Ground-state bootstrap of coupled anharmonic modes

On the whole of ℝ², with ħ = 1, H = ½(p_x² + p_y²) + V and
  V = 0.5x² + 0.1x⁴ + 0.25y⁴ + 0.5xy.
Bound the ground energy E₀ on both sides.

Bounds, including derived ones, are rounded outwards (lower ones down, upper ones up). Widths, growth factors and percentages come from the printed numbers, and keep two significant digits.

The ground state is invariant under (x, y) → (−x, −y). The partial derivatives of V are
  V_x = 0.4x³ + x + 0.5y
  V_y = y³ + 0.5x
Stationarity, ⟨[H, O]⟩ = 0, gives
  O = xp_x: ⟨p_x²⟩ = 0.4⟨x⁴⟩ + ⟨x²⟩ + 0.5⟨xy⟩
  O = yp_y: ⟨p_y²⟩ = ⟨y⁴⟩ + 0.5⟨xy⟩
  O = xp_y − yp_x: −0.4⟨x³y⟩ + ⟨xy³⟩ + 0.5⟨x²⟩ − ⟨xy⟩ − 0.5⟨y²⟩ = 0
So E₀ = ⟨ε⟩, with ε = 0.3x⁴ + 0.75y⁴ + x² + xy.

Every state has ⟨O†O⟩ ≥ 0, and the ground state also has ⟨O†[H, O]⟩ ≥ 0, as O cannot lower its energy. For O = ∂_x + W, with a polynomial W, these are ⟨P⟩ ≥ 0 and ⟨N⟩ ≥ 0, where
  P = xV_x + W² − W_x, N = ½V_xx − 2WV_x + 0.5|∇W|², and likewise in the other variables.

From below:
  O = ∂_x + x + 0.3y: P₁ = 0.4x⁴ + 2x² + 1.1xy + 0.09y² − 1
  O = ∂_y + 0.3x + 0.8y: P₂ = y⁴ + 0.09x² + 0.98xy + 0.64y² − 0.8
  ε − 0.5P₁ − 0.5P₂ = 0.1x⁴ + 0.25y⁴ − 0.045x² − 0.04xy − 0.365y² + 0.9
This equals 0.74 + vᵀGv, where the positive pivots of G's Gaussian elimination show that it is a sum of squares:
  v = (y², xy, x², 1), G = [0.25, 0, −0.02, −0.1825; 0, 0.04, 0, −0.02; −0.02, 0, 0.1, −0.0225; −0.1825, −0.02, −0.0225, 0.16], pivots ≈ 0.25, 0.040, 0.098, 0.0028
Hence E₀ ≥ 0.74.

From above:
  O = ∂_x + 1.4x: N₃ = −1.12x⁴ − 2.2x² − 1.4xy + 1.48
  O = ∂_y + 1.8y: N₄ = −3.6y⁴ − 1.8xy + 1.5y² + 1.62
  −ε − 0.38N₃ − 0.26N₄ = 0.1256x⁴ + 0.186y⁴ − 0.164x² − 0.39y² − 0.9836
This equals −1.25 + vᵀGv:
  v = (y², x², 1), G = [0.186, 0, −0.195; 0, 0.1256, −0.082; −0.195, −0.082, 0.2664], pivots ≈ 0.19, 0.13, 0.0084
Hence E₀ ≤ 1.25.

Give weight 1 to x and y and weight 2 to each momentum. Both conditions, for all O up to a total weight, and stationarity, for products of two such O, form a semidefinite program in the moments. Its least and greatest ⟨H⟩ bound E₀, and its duals are checked exactly. The width between the bounds is relative to the zero-point energy, E₀ − min V ≈ 0.974.

constraints | free moments | lower | upper | width | seconds
⟨V⟩ with position moments only | 8 | −0.0153 | none | — | 0.01
weight 2, without ⟨O†[H, O]⟩ ≥ 0 | 7 | 0.779 | none | — | 0.02
weight 2 (8 operators) | 7 | 0.779 | 1.229 | 0.46 | 0.04
weight 3 (16 operators) | 15 | 0.9571 | 0.979 | 0.022 | 0.07
weight 4 (30 operators) | 24 | 0.9588818 | 0.95917 | 3.0×10⁻⁴ | 0.2
weight 5 (50 operators) | 39 | 0.958890083 | 0.95889054 | 4.7×10⁻⁷ | 0.5
weight 6 (80 operators) | 55 | 0.958890100 | 0.958890102 | 2.1×10⁻⁹ | 2

Trial states give E₀ ≤ 0.980 (Hartree product) and E₀ ≤ 0.958890101 (44 oscillator states a variable). The bootstrap's upper bound passes the first at weight 3.

With constraints left out at weight 4, each bound's distance from the opposite end of the best interval, [0.958890100, 0.958890101], grows by the factor in brackets:

restriction | lower | upper
no O above weight 2 mixes variables | 0.958797 (×11) | 0.95963 (×2.6)
⟨O†[H, O]⟩ ≥ 0 only to weight 3, stationarity kept | 0.9571 (×220) | 0.979 (×72)
⟨O†O⟩ only to weight 3 | 0.9576 (×160) | 0.9654 (×23)
no O of weight 4 acts on x | 0.95874 (×18) | 0.9616 (×9.7)
no O of weight 4 acts on y | 0.9573 (×190) | 0.976 (×61)

The same constraints bound other means. The further columns are uncertified.

mean of | certified at weight 4 | a loose optimum at weight 2, without ⟨O†[H, O]⟩ ≥ 0 | Hartree product state
x² | [0.43228, 0.43246] | 0.51 | 0.41
y² | [0.4744, 0.4758] | 0.69 | 0.46
xy | [−0.08691, −0.08649] | −0.18 | 0 within 10⁻⁴
x⁴ | [0.53378, 0.53425] | 0.26 | 0.49
p_x² | [0.60259, 0.60265] | 0.53 | 0.61

O = −0.82x + y + 0.02x³ − 0.01x²y + 0.04xy² has zero mean, ⟨O[H, O]⟩ ≤ 0.7898 and ⟨O²⟩ ≥ 0.858, so E₁ − E₀ ≤ 0.921 (diagonalization gives 0.913). A Gaussian with variances 0.41 and 0.44 gives E₀ ≤ 0.9896, above the best upper bound by 3.2% of the zero-point energy. The harmonic approximation min V + ½Σω, with min V ≈ −0.0153 and ω ≈ 0.611, 1.195, gives 0.8877, which is provably too low.